Two electrons in a triple well, in one dimension

Two electrons (ħ = m = 1) move in the continuum on the whole line, in the potential v(x) = −2 exp(−(x + 2.5)²) − 2 exp(−x²) − 2 exp(−(x − 2.5)²). They have the softened Coulomb repulsion w(r) = 1/√(r² + 0.0625). E is the lowest singlet, and E′ the lowest triplet.

Bounds, including those on v and orbital energies, are rounded outwards (lower ones down, upper ones up). Gaps come from the printed numbers.

Cutting the line at ±8 with Neumann conditions can only lower E, and v ≥ −0.001 outside. With one or two electrons out there, their repulsion dropped and the rest bounded as below, the energy is at least −1.411 − 0.001 = −1.412 or −2 × 0.001 = −0.002. So a lower bound for |x| < 8 holds on the whole line, up to −1.412.

Inside the cuts, orbitals 1 to 5 have energies of at least −1.411, −1.244, −1.035, −0.214, 0.003. Dropping w gives E ≥ −2 × 1.411 = −2.822.

A preliminary trial state gives E ≤ −2.35. Bazley's inequality w ≥ P[P(w + c)⁻¹P]⁻¹P − c holds for any projection P and shift c > 0. If P keeps the orbital products with energy under the cutoff −2.35 + c, all others stay at or above −2.35, and a finite matrix gives the bound. For the orbitals (1,1) alone, ⟨w⟩ ≈ 1.034 would become 1/0.7144 − 0.7 ≈ 0.700 at c = 0.7. The cutoff −1.65 keeps six singlets and gives −2.361. The best trial state's main configurations in the first eight orbitals have these uncertified weights.
orbitals | energy | in that matrix's lowest state | in the best trial state (hard-wall orbitals)
(1,1) | −2 × 1.411 = −2.822 | 0.4922 | 0.4814
(2,2) | −2 × 1.244 = −2.488 | 0.3217 | 0.3283
(1,3) | −1.411 − 1.035 = −2.446 | 0.1861 | 0.1893
(1,5) | −1.411 + 0.003 = −1.408 | left out | 0.0004
all others | – | under 0.0005 | 0.0006

Rayleigh–Ritz with walls at ±8 gives upper bounds, and gaps are relative to w's effect, 0.463.
c | cutoff | Neumann states | lower | upper | gap | time
0.7 | −1.65 | 6 | −2.3605 | −2.3566 | 0.84% | 30 ms
1.5 | −0.85 | 19 | −2.3597 | −2.3583 | 0.30% | 30 ms
3 | 0.65 | 47 | −2.35935 | −2.35892 | 0.093% | 40 ms
10 | 7.65 | 202 | −2.359181 | −2.359122 | 0.013% | 80 ms
30 | 27.65 | 625 | −2.3591593 | −2.3591520 | 0.0016% | 0.65 s
So −2.3591593 ≤ E ≤ −2.3591520. Removing one electron leaves one electron in [−1.41058, −1.41057], costing 0.9485720 to 0.9485893.

The same method encloses the other state.
state | bound without w (inside the cuts) | main orbitals and weight | lower | upper | minus E
lowest triplet | −2.655 | (1,2), 91% | −2.3539578 | −2.3539541 | [0.0051942, 0.0052052]

Other repulsions give:
w | E | E′ − E
0.1/√(r² + 0.0625) | [−2.72974, −2.72973] | [0.10975, 0.10977]
0.25/√(r² + 0.0625) | [−2.62966, −2.62963] | [0.05875, 0.05879]
0.5/√(r² + 0.0625) | [−2.51716, −2.51714] | [0.02320, 0.02324]
1.5/√(r² + 0.0625) | [−2.22793, −2.22792] | [0.00151, 0.00154]